A ring of 12 squares around 1/4 of a flux quantum

· · · A ·
B C D E F
G ○ ○ H ·
I J K L ·

A flux f = 1/4 threads the hole ○, and the lettered unit squares are field-free, with Neumann walls. Bound the lowest eigenvalue λ₁ of the continuum magnetic Laplacian.

Bounds, including those on the difference between two levels, are rounded outwards (lower ones down, upper ones up). Gaps and that difference come from the printed bounds.

For an upper bound, let ψ have constant modulus, and let its phase change only across the strips from the hole to the outside: C, D, G, H, J and K of length 1. They add like resistors, to Σ1/length = 6, so λ₁ ≤ (π/2)²/(12×6) ≤ 0.0343.

From below, split ψ into its means on the squares and a remainder, which costs at least π². That gives 1/λ₁ ≤ 1/a + 1/π², where a is the lowest level of the squares' graph Laplacian, with the phase π/2 on IJ. Less 0.0203, that matrix has these Gaussian pivots:

square | neighbours | diagonal | pivot
A | E | 0.9797 | 0.980
B | C G | 1.9797 | 1.980
C | B D | 1.9797 | 1.475
D | C E | 1.9797 | 1.302
E | A D F H | 3.9797 | 2.191
F | E | 0.9797 | 0.523
G | B I | 1.9797 | 1.152
H | E L | 1.9797 | 1.081
I | G J | 1.9797 | 1.077
J | I K | 1.9797 | 1.051
K | J L | 1.9797 | 1.028
L | H K | 1.9797 | 8.5×10⁻⁶

All 12 are positive, so a > 0.0203 and λ₁ ≥ 0.0202. On Crouzeix–Raviart triangles of diameter h:

h | edges | Liu's bound | linear Ritz | gap/Ritz | time
1 | 84 | 0.0225 | 0.0280 | 20% | 10 ms
1/2 | 312 | 0.0238 | 0.0260 | 8.5% | 30 ms
1/4 | 1200 | 0.02440 | 0.02528 | 3.5% | 60 ms
1/8 | 4704 | 0.02465 | 0.02500 | 1.4% | 0.2 s

Given Liu's bound on a higher level, Lehmann–Goerisch with quartic elements encloses two.

f | graph bound | given | λ₁ | λ₂ | strips' bound
1/16 | 0.00127 | λ₃ ≥ 0.483 | 0.001572 to 0.001573 | 0.2903 to 0.2904 | π²/4608 ≤ 0.00215
1/8 | 0.00511 | λ₃ ≥ 0.503 | 0.006273 to 0.006275 | 0.2699 to 0.2700 | π²/1152 ≤ 0.00857
1/4 | 0.0202 | λ₃ ≥ 0.557 | 0.02482 to 0.02483 | 0.2139 to 0.2140 | π²/288 ≤ 0.0343
3/8 | 0.0443 | λ₃ ≥ 0.603 | 0.05429 to 0.05431 | 0.1571 to 0.1572 | π²/128 ≤ 0.0772
7/16 | 0.0581 | λ₃ ≥ 0.616 | 0.07110 to 0.07112 | 0.1331 to 0.1332 | 49π²/4608 ≤ 0.105
1/2 | 0.0665 | λ₃ ≥ 0.621 | 0.08110 to 0.08111 | 0.1206 to 0.1207 | π²/72 ≤ 0.138

At f = 1/2 they avoid crossing by 0.0394 to 0.0396, and the lower quartic state has these probabilities, in percent and uncertified:

   ·    ·    · 17.4    ·
 3.6  7.1 11.8 15.3 17.4
 1.1    ○    ○ 12.1    ·
<0.1  1.0  4.6  8.6    ·